Anticommuting sets for the transverse-field Ising model on a triangle with a tail

Each site has a spin ½ with Pauli matrices X, Y, Z, and a string is a product of these. Enclose the lowest eigenvalue E₀ of
  (a) H = −2Z₁Z₂ + 3Z₁Z₃ + 3Z₂Z₃ − 2Z₃Z₄ − 3X₁ − 3X₂ − X₃ − 4X₄
  (b) H = Z₁Z₂ + 2Z₁Z₃ + 2Z₂Z₃ + 2Z₃Z₄ − 3X₁ − 3X₂ − 5X₃ − 3X₄

Bounds are rounded outwards (lower ones down, upper ones up). Percentages come from the rounded numbers as printed.

(a) Giving each term its own lowest eigenvalue, E₀ ≥ −21. These terms anticommute:
  Z₁Z₂ with X₁, X₂
  Z₁Z₃ with X₁, X₃
  Z₂Z₃ with X₂, X₃
  Z₃Z₄ with X₃, X₄
A sum Σ aP of mutually anticommuting strings squares to Σ a², so it is at least −√(Σ a²). Splitting the terms into such groups,
  −3X₁ − 2Z₁Z₂ ≥ −√(9 + 4) = −√13
  −3X₂ + 3Z₂Z₃ ≥ −√(9 + 9) = −3√2
  −X₃ + 3Z₁Z₃ ≥ −√(1 + 9) = −√10
  −4X₄ − 2Z₃Z₄ ≥ −√(16 + 4) = −2√5
and E₀ ≥ −3√2 − 2√5 − √10 − √13 ≥ −15.4827.

Putting a = ⟨P⟩ gives Σ⟨P⟩² ≤ 1 on any such set. These inequalities can be added with weights, even where the sets overlap. The weighted sets
  3 × {Z₁Z₂, X₁}
  1 × {Z₁Z₂, X₂}
  4 × {Z₁Z₃, X₁}
  2 × {Z₁Z₃, X₃}
  6 × {Z₂Z₃, X₂}
  7 × {Z₃Z₄, X₄}
add up to 4⟨Z₁Z₂⟩² + 6⟨Z₁Z₃⟩² + 6⟨Z₂Z₃⟩² + 7⟨Z₃Z₄⟩² + 7⟨X₁⟩² + 7⟨X₂⟩² + 2⟨X₃⟩² + 7⟨X₄⟩² ≤ 23. By Cauchy–Schwarz, with each squared coupling divided by its coefficient in that sum,
  ⟨H⟩² ≤ 23·(4/4 + 9/6 + 9/6 + 4/7 + 9/7 + 9/7 + 1/2 + 16/7) = 3197/14,
so E₀ ≥ −15.1115.

For an upper bound, start from the state with X₁ = X₂ = X₃ = X₄ = 1. With c = cos θ and s = sin θ, U = exp(iθG/2) has U†PU = cP + i·sPG if P anticommutes with G. Apply U in turn for
  G = Y₁Z₃, c₁ = 4/5, s₁ = −3/5
  G = Y₂Z₃, c₂ = 3/5, s₂ = −4/5
  G = Z₃Y₄, c₃ = 12/13, s₃ = 5/13
  G = Y₁Z₂, c₄ = 24/25, s₄ = 7/25
Only products of the fixed strings have nonzero means in the starting state, so ⟨Z₁Z₂⟩ = s₁s₂c₄ + c₁s₄ = 428/625, ⟨Z₁Z₃⟩ = s₁c₄ + c₁s₂s₄ = −472/625, ⟨Z₂Z₃⟩ = s₂ = −4/5, ⟨Z₃Z₄⟩ = s₃ = 5/13, ⟨X₁⟩ = c₁c₄ − s₁s₂s₄ = 396/625, ⟨X₂⟩ = c₂c₄ = 72/125, ⟨X₃⟩ = c₁c₂c₃ = 144/325, ⟨X₄⟩ = c₃ = 12/13. This gives ⟨H⟩ = −2·(428/625) + 3·(−472/625) + 3·(−4/5) − 2·(5/13) − 3·(396/625) − 3·(72/125) − 144/325 − 4·(12/13) ≤ −14.5686.

Hence −15.1115 ≤ E₀ ≤ −14.5686, a gap of 3.7% of the trial energy's depth below the spectrum's mean (at 0). Numerically (uncertified) E₀ ≈ −14.5890, so the lower bound has 96% of the slack. In the numerical ground state the sets have Σ⟨P⟩² ≈ 0.83, 0.83, 0.97, 0.80, 0.97, 1.00. Equality in the bound would need, among other things, ⟨X₃⟩ ≈ 0.76, ⟨Z₁Z₂⟩ ≈ 0.76 and ⟨X₁⟩ ≈ 0.65, where that state has 0.46, 0.67 and 0.62.

(b) Term by term, E₀ ≥ −21. Grouping the terms,
  −3X₁ + Z₁Z₂ ≥ −√(9 + 1) = −√10
  −3X₂ + 2Z₂Z₃ ≥ −√(9 + 4) = −√13
  −5X₃ + 2Z₁Z₃ ≥ −√(25 + 4) = −√29
  −3X₄ + 2Z₃Z₄ ≥ −√(9 + 4) = −√13
and E₀ ≥ −√10 − 2√13 − √29 ≥ −15.7586.

The weighted sets
  2 × {Z₁Z₂, X₁}
  1 × {Z₁Z₃, X₁}
  3 × {Z₁Z₃, X₃}
  3 × {Z₂Z₃, X₂}
  1 × {Z₂Z₃, X₃}
  1 × {Z₃Z₄, X₃}
  3 × {Z₃Z₄, X₄}
add up to 2⟨Z₁Z₂⟩² + 4⟨Z₁Z₃⟩² + 4⟨Z₂Z₃⟩² + 4⟨Z₃Z₄⟩² + 3⟨X₁⟩² + 3⟨X₂⟩² + 5⟨X₃⟩² + 3⟨X₄⟩² ≤ 14. By Cauchy–Schwarz,
  ⟨H⟩² ≤ 14·(1/2 + 4/4 + 4/4 + 4/4 + 9/3 + 9/3 + 25/5 + 9/3) = 245,
so E₀ ≥ −7√5 ≥ −15.6525.

For an upper bound, start from the state with X₁ = X₂ = X₃ = X₄ = 1. Apply U in turn for
  G = Y₂Z₃, c₁ = 24/25, s₁ = −7/25
  G = Z₃Y₄, c₂ = 24/25, s₂ = −7/25
  G = Y₁Z₃, c₃ = 40/41, s₃ = −9/41
Then ⟨Z₁Z₂⟩ = s₁s₃ = 63/1025, ⟨Z₁Z₃⟩ = s₃ = −9/41, ⟨Z₂Z₃⟩ = s₁ = −7/25, ⟨Z₃Z₄⟩ = s₂ = −7/25, ⟨X₁⟩ = c₃ = 40/41, ⟨X₂⟩ = c₁ = 24/25, ⟨X₃⟩ = c₁c₂c₃ = 4608/5125, ⟨X₄⟩ = c₂ = 24/25. This gives ⟨H⟩ = 63/1025 + 2·(−9/41) + 2·(−7/25) + 2·(−7/25) − 3·(40/41) − 3·(24/25) − 5·(4608/5125) − 3·(24/25) = −14.68.

Hence −15.6525 ≤ E₀ ≤ −14.68, a gap of 6.6% of the trial energy's depth below the spectrum's mean (at 0). Numerically E₀ ≈ −14.7461, so the lower bound has 93% of the slack. In the ground state the sets have Σ⟨P⟩² ≈ 0.94, 0.99, 0.89, 0.99, 0.89, 0.92, 1.00. Equality in the bound would need, among other things, ⟨Z₁Z₃⟩ ≈ −0.45, ⟨Z₂Z₃⟩ ≈ −0.45 and ⟨Z₁Z₂⟩ ≈ −0.45, where that state has −0.21, −0.21 and −0.06.